Quantum energy of scalar vibrations on the triakis triangular lattice at T = 1/4

The infinite triakis triangular lattice has sites A, B and C in each cell (r₁,r₂). The bonds are A–B, A–B(−1,0), A–B(0,−1), B–B(1,0), B–B(0,1), B–B(1,−1), B–C, B–C(−1,0), B–C(0,−1) and their translates, where a bare letter means cell 0. Each site has one displacement u, with mass 2 on A, C and 1 on B and a pinning energy (1/2)u². Bonds have energy ½κ(u − u′)², with κ = 1 on every bond. With ħ and Boltzmann's constant 1, bound W, the excess of the quantum over the classical mean energy per mode.

Bounds are rounded outwards (lower ones down, upper ones up), and the gaps between them come from the printed numbers.

W is the mean of g = T(y coth y − 1), y = 2√x, over the eigenvalues x = ω² of D, the matrix of force constants with each row divided by the mass of its site. As a sum of 2Tx/(x + ν²) over Matsubara frequencies ν, g(x) has derivatives of alternating sign. The absolute entries of D map the site weights (1, 6, 1) to (11, 120, 11), at most 20 times as much, so x ≤ 20, and pinning gives x ≥ 1/2.

Each of the two sites A and C has three springs to mass 1, so Dᵢᵢ = 2 and (D²)ᵢᵢ = 2² + 3×1/2 = 11/2.
Site B has six springs to mass 2 and six springs to mass 1, so Dᵢᵢ = 13 and (D²)ᵢᵢ = 13² + 6×1/2 + 6×1 = 178.

For k = 0, 1, …, the moments mₖ = ⟨xᵏ⟩ begin 1, 17/3, 63, 2552/3, 12003, 516827/3, 2500296, 109809353/3. The means of (20 − x)xᵏ begin 43/3, 151/3, 1228/3, 15031/3, 203353/3, 2835652/3. Those of (x − 1/2)xᵏ begin 31/6, 361/6, 4915/6, 34733/3, 997645/6, 14484949/6, and with both factors 259/6, 2305/6, 14417/3, 391675/6.

A Gauss, Radau or Lobatto rule replaces the spectrum by a few weighted nodes with the same moments up to order K, fixing none, one or both ends of x's range as nodes. The others are the roots of a polynomial that is orthogonal under the weight which vanishes at those ends. The rule integrates a Hermite interpolant of g, whose remainder has one sign, so rules with a node at 1/2 give lower bounds and the others upper bounds.
K = 1: Lobatto gives (86/117) g(1/2) + (31/117) g(20) ≈ 0.10877 + 0.52622, so W ≥ 0.634.
   Gauss gives g(17/3), so W ≤ 0.941.
K = 2: Radau gives 0.5364 g(1/2) + (961/2073) g(361/31) ≈ 0.079 + 0.675, so W ≥ 0.754.
   Radau gives 0.8693 g(151/43) + (278/2127) g(20) ≈ 0.598 + 0.260, so W ≤ 0.858.
K = 3: Lobatto gives 0.4715 g(1/2) + 0.46297 g(2305/259) + 0.065534 g(20) ≈ 0.0698 + 0.5748 + 0.1302, so W ≥ 0.774.
   Gauss, from the roots of 278x² − 4443x + 7663, gives 0.6929 g(1.967) + 0.30708 g(14.015) ≈ 0.3162 + 0.4980, so W ≤ 0.815.
K = 4: Radau, from the roots of 7348x² − 126377x + 306667, gives 0.2179 g(1/2) + 0.4939 g(2.924) + 0.28817 g(14.275) ≈ 0.0322 + 0.2997 + 0.4723, so W ≥ 0.8042.
   Radau, from the roots of 10001x² − 153635x + 253899, gives 0.680086 g(1.88356) + 0.308604 g(13.4784) + 0.01131 g(20) ≈ 0.30053 + 0.48934 + 0.02246, so W ≤ 0.8124.
K = 5: Lobatto, from the roots of 718327x² − 11660485x + 23803773, gives 0.1365 g(1/2) + 0.558486 g(2.39467) + 0.29856 g(13.838) + 0.006478 g(20) ≈ 0.02020 + 0.29427 + 0.48067 + 0.01287, so W ≥ 0.8080.
   Gauss, from the roots of 40091x³ − 1081965x² + 7969669x − 11101740, gives 0.6627 g(1.806) + 0.12002 g(10.306) + 0.2173 g(14.88) ≈ 0.2838 + 0.1626 + 0.3648, so W ≤ 0.8112.

Gaps are relative to the last row's midpoint, W ≈ 0.811, and some odd K are skipped.
K | W ≥ | W ≤ | gap/W
6 | 0.81054 | 0.81108 | 0.067%
7 | 0.81065 | 0.81091 | 0.032%
8 | 0.81073 | 0.81085 | 0.015%
10 | 0.810759 | 0.810774 | 0.0018%
12 | 0.8107695 | 0.8107710 | 0.00018%
13 | 0.81076985 | 0.81077049 | 7.9×10⁻⁵%
These rules and 20 exact moments took 0.1 s. The Wigner–Kirkwood series begins 17/9 − 28/5 + 81664/2835 − 256064/1575 ≈ −137.5, with growing terms. At K = 8, knowing only x ≤ 40 gives W ≤ 0.81088, and having no ceiling W ≤ 0.81091, which multiply the gap by 1.3 and 1.5. A floor of 0 in place of 1/2 gives W ≥ 0.81068, which multiplies it by 1.4.

Taking diagonal elements on B alone, with moments 1, 13, 178, 2491, 35413, 509770, …, bounds its kinetic energy per coordinate: 0.89127473 ≤ ⟨p²/2m⟩ ≤ 0.89127495, where classically it is 1/8.